Building the Kantorovich potential of four electrons on 8 sites of a square lattice

A finite lattice model has four electrons, at most one per site. The sites are A (0,0), B (0,1), C (1,1), D (2,1), E (0,2), F (2,2), G (1,3), H (2,3):

  A
  B C D
  E   F
    G H

The Coulomb pair energy 100/r is rounded to w = 100, 71, 50, 45, 35, 32, 28 at squared distances r² = 1, 2, 4, 5, 8, 10, 13. The mean occupations are ρ = A 0.2, B 0.6, C 0.9, D 0.5, E 0.6, F 0.6, G 0.4, H 0.2. A plan is a mixture of configurations (lists of occupied sites) with these means, and V is the least mean repulsion of any plan. No quantum state with these occupations has less.

The pair energies are
    B   C   D   E   F  G   H
A 100  71  45  50  35 32  28
B     100  50 100  45 45  35
C         100  71  71 50  45
D              45 100 45  50
E                  50 71  45
F                     71 100
G                        100

Given any potential u on the sites, call a configuration's repulsion minus its sum of u its net energy. If c is the lowest of the 70 net energies, averaging gives V ≥ c + Σ u_i ρ_i. Start from the potential of ρ less the one unit of charge nearest the site (its own first), rounded: u = A 142, B 207, C 228, D 194, E 184, F 186, G 158, H 139. The lowest is BDEH, with c = 325 − 207 − 194 − 184 − 139 = −399, so V ≥ −399 + 767.8 = 368.8.

If every lowest configuration has at most k electrons in a set S, but ρ(S) > k, raising u on S by δ gains δ(ρ(S) − k), until a fuller configuration ties. Each step scans many sets for an S with a large gain. It lists the configurations that are lowest, then one that ties with them soonest and its present net energy.
1. S = CDEF has ρ = 2.6 but gets 2 from BDEH. ACEF has 3 there, at 348 − 142 − 228 − 184 − 186 = −392, so δ = 7. Now u = (142, 207, 235, 201, 191, 193, 158, 139), c = −413, V ≥ 373.
2. S = BCE has ρ = 2.1 but gets 2 from ACEF, BDEH. BCEF has 3 there, at 437 − 207 − 235 − 191 − 193 = −389, so δ = 24. Now u = (142, 231, 259, 201, 215, 193, 158, 139), c = −461, V ≥ 375.4.
3. S = CDFGH has ρ = 2.6 but gets 2 from ACEF, BCEF, BDEH. BCDG has 3 there, at 390 − 231 − 259 − 201 − 158 = −459, so δ = 2. Now u = (142, 231, 261, 203, 215, 195, 160, 141), c = −465, V ≥ 376.6.
4. S = DF has ρ = 1.1 but gets 1 from ACEF, BCDG, BCEF, BCFG, BDEH. BDEF has 2 there, at 390 − 231 − 203 − 215 − 195 = −454, so δ = 11. Now u = (142, 231, 261, 214, 215, 206, 160, 141), c = −476, V ≥ 377.7.
5. S = CDFH has ρ = 2.2 but gets 2 from ACEF, BCDG, BCEF, BCFG, BDEF, BDEH. CDEH has 3 there, at 356 − 261 − 214 − 215 − 141 = −475, so δ = 1. Now u = (142, 231, 262, 215, 215, 207, 160, 142), c = −478, V ≥ 377.9.

The lowest configurations can now be mixed into ρ, and such a plan attains the bound:
probability | configuration | repulsion | sum of u
0.2 | ACEF | 71 + 50 + 35 + 71 + 71 + 50 = 348 | 826
0.2 | BCDG | 100 + 50 + 45 + 100 + 50 + 45 = 390 | 868
0.2 | BCFG | 100 + 45 + 45 + 71 + 50 + 71 = 382 | 860
0.2 | CDEH | 100 + 71 + 45 + 45 + 50 + 45 = 356 | 834
0.1 | BCEF | 100 + 100 + 45 + 71 + 71 + 50 = 437 | 915
0.1 | BDEF | 50 + 100 + 45 + 45 + 100 + 50 = 390 | 868
Hence V = 0.2·348 + 0.2·390 + 0.2·382 + 0.2·356 + 0.1·437 + 0.1·390 = 377.9, which is 84.22 below the mean field, Σ_{i<j} w_ij ρ_i ρ_j = 462.12. Relative to that 84.22, the gap was 11% initially, 5.8% after step 1, 1.5% after step 3 and 0.24% after step 4.

A state with this density exceeds V by its mean net energy above c. The next configurations are BCDH (8 above), CDEG (8 above), BDEG (13 above), CDEF (16 above), CEFG (18 above) and BCDE (21 above), which ties with one other. So any state with this density, quantum or classical, whose repulsion is at most 378.7 has at least 90% of its probability on the seven lowest ones.